Do 6dπ and 6hπ cross in OB¹²⁺?

An electron in ℝ³ has H = −½Δ − 8/r_A − 5/r_B in atomic units, with A and B fixed R apart. In ξ = (r_A+r_B)/R and η = (r_B−r_A)/R, the level 6dπ has axial angular momentum m = 1, 3 nodes in ξ and one node in η, and 6hπ has m = 1, no node in ξ and 4 nodes in η (the names are those of the united atom). Are their energies E(R) ever equal?

Bounds are rounded outwards (lower ones down, upper ones up). The column "apart by at least" and the percentage come from the printed bounds.

6dπ starts from charge 13's 6d as −169/72 − 0.2981R². 5pπ and 6dπ never cross, so at large R they end at −32/25 (n = 5 on A) and −8/9 (n = 6 on A), 6dπ with parabolic numbers n₁ = 3, n₂ = 1. There it is about −8/9 − 5/R + 45/(4R²).
6hπ starts from charge 13's 6h as −169/72 − 0.04377R². 2pπ, 3dπ, 4fπ, 5gπ and 6hπ never cross, so at large R they end at −8 (n = 2 on A), −32/9 (n = 3 on A), −25/8 (n = 2 on B), −2 (n = 4 on A) and −25/18 (n = 3 on B), 6hπ with parabolic numbers n₁ = 0, n₂ = 1. There it is about −25/18 − 8/R − 36/(5R²).
These series put 6dπ lower at small R and 6hπ lower at large R.

With E = −2p²/R², 2r_Ar_B(H−E) is the sum of X = −∂(ξ²−1)∂ + 1/(ξ²−1) + p²(ξ²−1) − 13Rξ on ξ > 1 and Y = −∂(1−η²)∂ + 1/(1−η²) + p²(1−η²) − 3Rη on |η| < 1. 6dπ pairs X's fourth eigenvalue α with Y's second β, and 6hπ the lowest with the fifth. As α + β grows with p and vanishes at the level, a level is above a trial energy exactly when its α + β > 0 there. On Laguerre and Legendre series, X and Y are diagonal plus a sum of squares. Dropping the squares beyond a cut gives exact floors under α and β, and zeroing the coefficients beyond it gives ceilings.
At R = 0.5 and p = 0.5435, 6dπ has α ≤ −6.23 and β ≤ 6.20, so α + β ≤ −0.03; 6hπ has α ≥ −30.10 and β ≥ 30.16, so α + β ≥ 0.06. So 6dπ < −2(0.5435/0.5)² < 6hπ.
At R = 0.7 and p = 0.76, 6dπ has α ≥ −6.31 and β ≥ 6.38, so α + β ≥ 0.07; 6hπ has α ≤ −30.47 and β ≤ 30.32, so α + β ≤ −0.15. So 6hπ < −2(0.76/0.7)² < 6dπ.
Hence they cross between 0.5 and 0.7. At 0.7, cuts at N Laguerre and L Legendre terms give:
N | L | 6hπ | 6dπ | apart by at least | time
5 | 6 | [−2.39, −2.36] | [−3.39, −2.33] | overlap | 7 ms
6 | 6 | [−2.39, −2.36] | [−3.15, −2.34] | overlap | 7 ms
7 | 6 | [−2.39, −2.36] | [−2.88, −2.34] | overlap | 7 ms
8 | 6 | [−2.39, −2.36] | [−2.66, −2.34] | overlap | 8 ms
10 | 6 | [−2.387, −2.368] | [−2.348, −2.347] | 0.02 | 8 ms

Bisecting [0.5, 0.7], with cuts that enclose each level to 1/30 of their difference before rounding:
R | 6dπ | 6hπ | lower | N, L (each the larger of the two levels')
0.6 | [−2.3607, −2.3606] | [−2.3633, −2.3631] | 6hπ | 12, 7
0.55 | [−2.3652, −2.3651] | [−2.3607, −2.3606] | 6dπ | 12, 7
0.58 | [−2.36263, −2.36262] | [−2.36213, −2.36212] | 6dπ | 12, 8
0.59 | [−2.36167, −2.36166] | [−2.36266, −2.36265] | 6hπ | 12, 8
0.585 | [−2.36216, −2.36214] | [−2.36239, −2.36238] | 6hπ | 12, 8
0.582 | [−2.36244, −2.36243] | [−2.36224, −2.36222] | 6dπ | 12, 8
0.584 | [−2.362244, −2.362243] | [−2.362336, −2.362334] | 6hπ | 12, 8
0.583 | [−2.362339, −2.362338] | [−2.362284, −2.362282] | 6dπ | 12, 8
A crossing lies in [0.583, 0.584], a range of 0.17%. The product RE falls as R grows, by the virial theorem, so the energy there is between 0.584×(−2.3623)/0.583 ≥ −2.3664 and 0.583×(−2.3623)/0.584 ≤ −2.3582, using long cuts for 6dπ's floor at 0.584 and its ceiling at 0.583.

There, uncertified, 6dπ has kinetic energy 2.307, ⟨ξ⟩ = 4.67 and ⟨η⟩ = −0.04 in its eigenfunctions of X and Y, and 6hπ has 2.393, 8.64 and −0.01, so the slopes differ by 0.086/0.583 ≈ 0.15. Both have m = 1, yet the non-crossing rule fails, because α is a further conserved quantity: about −6.27 for 6dπ and −30.2 for 6hπ.

Since RE falls, on a stretch [x, y] the difference 6dπ − 6hπ is at least (y × 6dπ's floor at y − x × 6hπ's ceiling at x)/y:
on [1.37, 1.5], (1.37×2.43 − 1.5×2.17)/1.5 ≥ 0.0494;
on [1.27, 1.37], (1.27×2.42 − 1.37×2.2)/1.37 ≥ 0.0433;
on [1.191, 1.27], (1.191×2.41 − 1.27×2.23)/1.27 ≥ 0.0300;
on [1.127, 1.191], (1.127×2.4 − 1.191×2.25)/1.191 ≥ 0.0210;
on [1.074, 1.127], (1.074×2.39 − 1.127×2.26)/1.127 ≥ 0.0176;
on [1.03, 1.074], (1.03×2.39 − 1.074×2.27)/1.074 ≥ 0.0220;
on [0.992, 1.03], (0.992×2.39 − 1.03×2.29)/1.03 ≥ 0.0118;
on [0.7, 0.7004], (0.7×2.369 − 0.7004×2.348)/0.7004 ≥ 0.0196.
With 22 more such stretches, not shown, that excludes a crossing from 0.7 to 1.5.